Weighted clusters for the mixed-field Ising antiferromagnet on the frustrated bilayer triangular lattice, J = (1, 1, 0.5), g = 5, h = 2

Spins 1/2 with Pauli matrices X, Y, Z sit on the infinite frustrated bilayer triangular lattice. Its 2D cell has two sites (A1, A2), and A1(1,0) is A1 shifted by (1,0) cells. Each cell's 13 bonds form three symmetry classes:
class 1, J₁ = 1: A1–A1(1,0), A1–A1(0,1), A1–A1(1,−1), A2–A2(1,0), A2–A2(0,1), A2–A2(1,−1) (in a layer, making separate nets)
class 2, J₂ = 1: A1–A2 (rungs, making dimers)
class 3, J₃ = 0.5: A1–A2(1,0), A1–A2(−1,0), A1–A2(0,1), A1–A2(0,−1), A1–A2(1,−1), A1–A2(−1,1) (diagonals between the layers, making a connected net)
H = Σ J ZᵢZⱼ − h Σ Xᵢ − g Σ Zᵢ counts each bond once, with g = 5 and h = 2. Bound the ground-state energy per site, e.

Bounds are rounded outwards (lower ones down, upper ones up). Unless stated otherwise, gaps and percentages come from the printed numbers.

Let z₁, z₂, z₃ be the means of ⟨ZZ⟩ over each class, x that of ⟨X⟩ over the sites and m that of ⟨Z⟩ over the sites. Then e = 3z₁ + 0.5 z₂ + 1.5 z₃ − 2x − 5m. A site's X term anticommutes with its half of its bonds plus its Z term, of norm 10. Their squares add, so e ≥ −√(2² + 10²) ≥ −10.1981.

Any state bounds e from above. These repeat a unit along the given cell vectors, perhaps with commuting or disjoint gates on top, so that interval arithmetic can evaluate them on the infinite lattice.
optimized unit | repeated by | e ≤
six unentangled spins | (1,1) (1,−2) | −3.2252
six spins with 39 commuting gates exp(−iθSᶻSᶻ), one a bond, in local axes | (1,1) (1,−2) | −3.2621
one 16-site and one 2-site cluster | (3,0) (0,3) | −3.2471
one 12-site cluster joined by three 4-site gates | (3,−3) (1,1) | −3.2606

For Anderson's cluster bound, spread one cell's total couplings, 6 for z₁, 1 for z₂, 3 for z₃, −4 for x and −10 for m, over the matching terms in a cluster, to make an operator W. Averaged over its symmetry copies, ⟨W⟩ = 2e in the ground state, so e ≥ λ/2 for its lowest eigenvalue λ. The weights can be tuned, and other terms added with weights that cancel over equivalent places, since neither changes that average. These are six of 48 clusters tried with tuned weights, each the best trade-off of bound and simplicity in its size range, except III, picked as a weaker contrast:
I, a 5-site simplex: A1, A2, A1(1,0), A2(1,0), A2(0,1)
II, a 5-site simplex with two of its 19 neighbours: A1, A2, A1(1,0), A2(1,0), A2(0,1), A2(1,1), A2(−1,1)
III, A1 with seven of its 13 neighbours: A1, A2, A1(1,0), A1(−1,0), A1(0,1), A1(0,−1), A1(1,−1), A1(−1,1)
IV, a class-1 triangle with six of its 21 neighbours: A1, A1(1,0), A1(0,1), A2, A2(1,0), A2(0,1), A1(1,1), A1(1,−1), A1(−1,1)
V, a 6-site simplex with five of its 18 neighbours: A1, A2, A1(1,0), A1(0,1), A2(1,0), A2(0,1), A1(−1,1), A1(1,1), A1(1,−1), A2(1,1), A2(1,−1)
VI, a 6-site simplex with six of its 18 neighbours: A1, A2, A1(1,0), A1(0,1), A2(1,0), A2(0,1), A1(1,1), A1(1,−1), A1(−1,1), A2(1,1), A2(1,−1), A2(−1,1)

The table has certified lower bounds on e, with the number of free weights in brackets. The gap is from a row's best bound to the best trial state's energy, relative to that energy's magnitude, 3.2621.
cluster | sites | bonds by class | equal weights | tuned weights | added pair terms | added three-site terms | gap | seconds
I | 5 | 4+2+4 | −3.6604 | −3.5458 (7) | −3.5414 (20) | −3.5339 (66) | 8.3% | 0.2
II | 7 | 8+2+6 | −3.7922 | −3.4593 (12) | −3.3953 (39) | −3.3844 (177) | 3.7% | 3
III | 8 | 12+1+6 | −4.0118 | −3.4853 (5) | −3.4818 (11) | −3.4732 (25) | 6.5% | 0.4
IV | 9 | 12+3+12 | −3.6449 | −3.4071 (7) | −3.3805 (22) | −3.3751 (122) | 3.5% | 18
V | 11 | 16+5+16 | −3.7240 | −3.3743 (29) | −3.3596 (135) | not run | 3.0% | 41
VI | 12 | 18+6+18 | −3.7227 | −3.3612 (5) | −3.3575 (18) | not run | 2.9% | 7
On VI, tuned weights close 78% of the gap from −3.7227 and added pair terms 0.80%. The 7 sites of II beat the 8 of III by 0.0888.

Number the sites of IV from 1 to 9. Each row's terms share its weight evenly.
for | terms | equal weight | mean in a ground state of that W | tuned weight
z₁ | 1–2, 1–3, 2–3 | 1.5 | −0.231 | 2.98
z₁ | 1–8, 1–9, 2–7, 2–8, 3–7, 3–9 | 3 | −0.103 | 2.48
z₁ | 4–5, 4–6, 5–6 | 1.5 | −0.031 | 0.54
z₂ | 1–4, 2–5, 3–6 | 1 | −0.091 | 1
z₃ | 1–5, 1–6, 2–4, 2–6, 3–4, 3–5 | 1.5 | −0.020 | 2.47
z₃ | 4–8, 4–9, 5–7, 5–8, 6–7, 6–9 | 1.5 | 0.292 | 0.53
x | 1, 2, 3 | −4/3 | 0.869 | −3.13
x | 4, 5, 6 | −4/3 | 0.824 | −0.42
x | 7, 8, 9 | −4/3 | 0.516 | −0.45
m | 1, 2, 3 | −10/3 | −0.017 | −6.34
m | 4, 5, 6 | −10/3 | 0.392 | −2.18
m | 7, 8, 9 | −10/3 | 0.813 | −1.48
Equal weights let m be −0.017 on site 1 but 0.813 on the equivalent site 7. Tuning gives these two terms the weights −2.1 and −0.49, and both means become 0.353 in a mixture of the tuned W's lowest states. With these rounded weights, interval Cholesky factorization proves W ≥ −6.8142, so e ≥ −3.4071.

That optimum still tells apart operators that the lattice makes equivalent. Added terms equalize the sets (a), (b) and (c) in turn, each the best of up to four tried, using seven of the 15 further free weights.
set | added terms | mean just before its turn | weight
(a) | Y₁Y₂, Y₁Y₃, Y₂Y₃ | 0.214 | 1.4
(a) | Y₁Y₈, Y₂Y₇, Y₃Y₇, Y₂Y₈, Y₁Y₉, Y₃Y₉ | 0.163 | −1.367
(a) | Y₄Y₅, Y₄Y₆, Y₅Y₆ | 0.183 | −0.033
(b) | X₁X₂, X₁X₃, X₂X₃ | 0.630 | 0.234
(b) | X₁X₈, X₂X₇, X₃X₇, X₂X₈, X₁X₉, X₃X₉ | 0.605 | −0.382
(b) | X₄X₅, X₄X₆, X₅X₆ | 0.661 | 0.148
(c) | X₁Z₂, X₁Z₃, Z₁X₂, X₂Z₃, Z₁X₃, Z₂X₃ | 0.321 | −0.65
(c) | X₁Z₈, X₁Z₉, X₂Z₇, X₂Z₈, X₃Z₇, X₃Z₉ | 0.322 | 0.159
(c) | Z₂X₇, Z₃X₇, Z₁X₈, Z₂X₈, Z₁X₉, Z₃X₉ | 0.330 | 0.27
(c) | X₄Z₅, X₄Z₆, Z₄X₅, X₅Z₆, Z₄X₆, Z₅X₆ | 0.328 | 0.221
The twelve earlier weights are now 5.394, 0.264, 0.342, 1, 2.964, 0.036, −3.727, −0.356, 0.083, −7.534, −2.061, −0.405. With this rounding, W ≥ −6.7629, so e ≥ −3.3815, a gain of 0.0256. With unrounded weights, the three steps bring 80%, 16% and 4% of the gain. The table's −3.3805 comes from a separate certificate, with all 22 free weights tuned to seven decimals.

The best lower bound is the table's entry for VI with added pair terms, whose certificate isn't printed. So −3.3575 ≤ e ≤ −3.2621, which is 0.0369 to 0.1323 below the unentangled state's −3.2252. Diagonalizing 16 sites with periods (3,−2) (1,2) gives an uncertified −3.2146, which the upper bound rules out for the infinite lattice.
uncertified mean | optimum of cluster VI | best trial state | difference × coefficient in e
z₁ | −0.0691 | −0.1199 | −0.1524
z₂ | 0.2873 | 0.5288 | 0.1208
z₃ | 0.0106 | −0.1020 | −0.1689
x | 0.7655 | 0.6442 | 0.2426
m | 0.3557 | 0.3451 | 0.0530
The last column adds up to 0.0951, which differs from cluster VI's gap of 0.0954 owing to rounding.

Retuning cluster V, without added terms, at other values of g gives these bounds, beside some of its uncertified means:
g | e ≥ | m
2 | −2.6125 | 0.15
3 | −2.7988 | 0.22
4 | −3.0533 | 0.29
6 | −3.7646 | 0.43
7 | −4.2295 | 0.50
9 | −5.3917 | 0.66
Used as a trial state at another g, the original ground state has energy e + (−m)(g − 5), which can't be below that row's bound. Since e ≤ −3.2621, g = 7 gives m ≤ (−4.2295 + 3.2621)/(−2) ≤ 0.484 and g = 3 gives m ≥ (−2.7988 + 3.2621)/2 ≥ 0.231.